Weighted clusters for the spin-1/2 Heisenberg model in a field on a modulated diamond lattice, J = (1, 0.6, 0.5, 0.2), h = 1.5

Spins 1/2 sit on an infinite diamond lattice with a periodic pattern of couplings. Its 3D cell has six sites (A1 to A4, B1, B2), and A3(0,−1,0) is A3 shifted by (0,−1,0) cells. Each cell's twelve bonds form four symmetry classes:
class 1, J₁ = 1: A1–A3, A2–A4 (making dimers)
class 2, J₂ = 0.6: A1–A3(0,−1,0), A2–A4(−1,0,0) (making dimers)
class 3, J₃ = 0.5: A1–B1, A2–B1(0,−1,0), A3–B2, A4–B2(0,0,1) (making three-site paths)
class 4, J₄ = 0.2: A1–B1(1,0,0), A2–B1, A3–B2(−1,0,0), A4–B2(0,−1,1) (making three-site paths)
H = Σ J Sᵢ·Sⱼ − h Σ Sᶻᵢ counts each bond once, with h = 1.5 and ħ = 1. Bound the ground-state energy per site, e.

Bounds are rounded outwards (lower ones down, upper ones up), and the levels in the term-by-term sum down; a tiny safety margin can shift even round values. Unless stated otherwise, gaps and percentages come from the printed numbers.

Let c₁, c₂, c₃, c₄ be the means of ⟨S·S⟩ over each class and m(A), m(B) those of ⟨Sᶻ⟩ over each letter's sites. Then e = (1/3)c₁ + 0.2 c₂ + (1/3)c₃ + (2/15)c₄ − m(A) − 0.5 m(B). Let each bond take the field (15/23)|J| from an A site and (15/14)|J| from a B site. One bond splits by its total Sᶻ, with levels −0.75, 0.25, −37/92, 83/92 in class 1; −0.45, 0.15, −111/460, 249/460 in class 2; −0.125 ± √(0.25² + (135/1288)²), −197/644, 179/322 in class 3; −0.05 ± √(0.1² + (27/644)²), −197/1610, 179/805 in class 4. Term by term, e ≥ −(1/3) × 0.75 − (1/3) × 0.45 − (2/3) × 0.3961 − (2/3) × 0.1585 > −0.7698.

Any state bounds e from above. These repeat a unit along the given cell vectors, perhaps with commuting or disjoint gates on top, so that interval arithmetic can evaluate them on the infinite lattice.
optimized unit | repeated by | e ≤
six unentangled spins | (1,0,0) (0,1,0) (0,0,1) | −0.5411
six spins with 12 commuting gates exp(−iθSᶻSᶻ), one a bond, in local axes | (1,0,0) (0,1,0) (0,0,1) | −0.5694
one 14-site and one 10-site cluster | (2,−2,0) (1,1,0) (1,0,1) | −0.5724
one 12-site cluster joined by three 4-site gates | (1,1,0) (1,−1,0) (0,0,1) | −0.5782

For Anderson's cluster bound, spread one cell's total couplings, 2 for c₁, 1.2 for c₂, 2 for c₃, 0.8 for c₄, −6 for m(A) and −3 for m(B), over the matching terms in a cluster, to make an operator W. Averaged over its symmetry copies, ⟨W⟩ = 6e in the ground state, so e ≥ λ/6 for its lowest eigenvalue λ. The weights can be tuned, and other terms added with weights that cancel over equivalent places, since neither changes that average. These are five of 38 clusters tried with tuned weights, each the best trade-off of bound and simplicity in its size range, except IV, picked as a weaker contrast:
I, A1 with its four neighbours and two further sites: A1, A3(0,−1,0), A3, B1, B1(1,0,0), A1(−1,0,0), A1(0,−1,0)
II, A1 with its four neighbours and four further sites: A1, A3(0,−1,0), A3, B1, B1(1,0,0), A1(−1,0,0), A1(0,−1,0), A1(0,1,0), A2(0,1,0)
III, a class-3 bond with its six neighbours and four further sites: A1, B1, A1(−1,0,0), A2, A2(0,1,0), A3(0,−1,0), A3, B1(1,0,0), A1(0,−1,0), B1(0,−1,0), A1(0,1,0), A3(−1,0,0)
IV, a hexagon with six of its twelve neighbours: A1, B1, A1(−1,0,0), A3(−1,−1,0), B2(−1,−1,0), A3(0,−1,0), A1(0,−1,0), A3(−1,0,0), A2, A4(−1,0,−1), A3, A1(−1,−1,0)
V, a class-3 bond with its six neighbours and five further sites: A1, B1, A1(−1,0,0), A2, A2(0,1,0), A3(0,−1,0), A3, B1(1,0,0), A1(0,−1,0), B1(0,−1,0), A1(0,1,0), B1(0,1,0), A3(−1,0,0)

The table has certified lower bounds on e, with the number of free weights in brackets. The gap is from a row's best bound to the best trial state's energy, relative to that energy's magnitude, 0.5782.
cluster | sites | bonds by class | equal weights | tuned weights | added pair terms | added three-site terms | gap | seconds
I | 7 | 2+1+1+2 | −0.8112 | −0.6082 (7) | −0.6066 (13) | −0.6066 (21) | 4.9% | 0.2
II | 9 | 2+2+2+2 | −0.7076 | −0.5996 (11) | −0.5981 (27) | −0.5980 (44) | 3.4% | 1
III | 12 | 3+2+4+3 | −0.6657 | −0.5978 (18) | −0.5925 (66) | not run | 2.5% | 9
IV | 12 | 4+2+2+4 | −0.7642 | −0.6034 (6) | −0.6017 (16) | −0.6013 (33) | 4.0% | 3
V | 13 | 3+2+5+4 | −0.6506 | −0.5975 (21) | not run | not run | 3.3% | 6
On III, tuned weights close 78% of the gap from −0.6657 and added pair terms 6.1%. The 9 sites of II beat the 12 of IV by 0.0033.

Number the sites of II from 1 to 9. Each row's terms share its weight evenly.
for | terms | equal weight | mean in a ground state of that W | tuned weight
c₁ | 1–3 | 1 | −0.463 | 1.331
c₁ | 2–7 | 1 | −0.639 | 0.669
c₂ | 1–2 | 0.6 | −0.196 | 0.885
c₂ | 3–8 | 0.6 | 0.088 | 0.315
c₃ | 1–4 | 1 | −0.427 | 1.382
c₃ | 4–9 | 1 | −0.001 | 0.618
c₄ | 1–5 | 0.4 | −0.100 | 0.34
c₄ | 4–6 | 0.4 | 0.118 | 0.46
m(A) | 1 | −6/7 | −0.089 | −2.63
m(A) | 2 | −6/7 | 0.051 | −1.008
m(A) | 3 | −6/7 | 0.297 | −1.104
m(A) | 6 | −6/7 | 0.494 | −0.259
m(A) | 7 | −6/7 | 0.045 | −0.484
m(A) | 8 | −6/7 | 0.484 | −0.152
m(A) | 9 | −6/7 | 0.416 | −0.363
m(B) | 4 | −1.5 | 0.307 | −2.764
m(B) | 5 | −1.5 | 0.495 | −0.236
Equal weights let m(A) be −0.089 on site 1 but 0.494 on the equivalent site 6. Tuning gives these two terms the weights −2.6 and −0.26, and both means become 0.190 in a mixture of the tuned W's lowest states. For total Sᶻ = 1/2, 3/2, 5/2, 7/2, 9/2, W's lowest levels are −3.5240, −3.5973, −3.5974, −3.5409, −3.0000, and no other sector goes below the least of them. With these rounded weights, interval Cholesky factorization proves W ≥ −3.5975, so e ≥ −0.5996.

That optimum still tells apart operators that the lattice makes equivalent. Added terms equalize the sets (a), (b) and (c) in turn, each the best of up to four tried, using four of the 16 further free weights.
set | added terms | mean just before its turn | weight
(a) | SˣSˣ + SʸSʸ on 6–9 | 0.286 | 0.06
(a) | SˣSˣ + SʸSʸ on 8–9 | 0.212 | −0.06
(b) | SˣSˣ + SʸSʸ on 1–7 | 0.178 | −0.24
(b) | SˣSˣ + SʸSʸ on 1–8 | 0.187 | −0.05
(b) | SˣSˣ + SʸSʸ on 2–3 | 0.192 | 0.29
(c) | SˣSˣ + SʸSʸ on 4–7 | −0.104 | 0.09
(c) | SˣSˣ + SʸSʸ on 5–9 | −0.126 | −0.09
The 17 earlier weights are now 1.58, 0.42, 0.91, 0.29, 1.36, 0.64, 0.29, 0.51, −2.9, −0.74, −1.24, −0.27, −0.33, −0.16, −0.36, −2.88, −0.12. With this rounding, W ≥ −3.5926, so e ≥ −0.5988, a gain of 0.0008. With unrounded weights, the three steps bring 42%, 38% and 20% of the gain. The table's −0.5981 comes from a separate certificate, with all 27 free weights tuned to seven decimals.

The best lower bound is the table's entry for III with added pair terms, whose certificate isn't printed. So −0.5925 ≤ e ≤ −0.5782, which is 0.0371 to 0.0514 below the unentangled state's −0.5411. Diagonalizing 12 sites with periods (1,1,0) (1,−1,0) (0,1,1) gives an uncertified −0.5911.
uncertified mean | optimum of cluster III | best trial state | difference × coefficient in e
c₁ | −0.3356 | −0.2993 | 0.0121
c₂ | −0.2720 | −0.2229 | 0.0098
c₃ | −0.0541 | −0.0159 | 0.0127
c₄ | −0.0274 | 0.0201 | 0.0063
m(A) | 0.1893 | 0.2081 | −0.0188
m(B) | 0.4303 | 0.4464 | −0.0081
The last column adds up to 0.0140, which differs from cluster III's gap of 0.0143 owing to rounding.

Retuning cluster III, without added terms, at other values of h gives these bounds, beside some of its uncertified means:
h | e ≥ | m(A) | m(B)
0 | −0.3884 | 0.00 | −0.0001
0.5 | −0.4138 | 0.04 | 0.23
1 | −0.4867 | 0.09 | 0.37
2 | −0.7598 | 0.36 | 0.47
2.5 | −1.0001 | 0.50 | 0.50
3.5 | −1.5001 | 0.50 | 0.50
Used as a trial state at another h, the original ground state has energy e + (−(2/3)m(A) − (1/3)m(B))(h − 1.5), which can't be below that row's bound. Since e ≤ −0.5782, h = 2 gives (2/3)m(A) + (1/3)m(B) ≤ (−0.7598 + 0.5782)/(−0.5) ≤ 0.364 and h = 1 gives (2/3)m(A) + (1/3)m(B) ≥ (−0.4867 + 0.5782)/0.5 ≥ 0.183.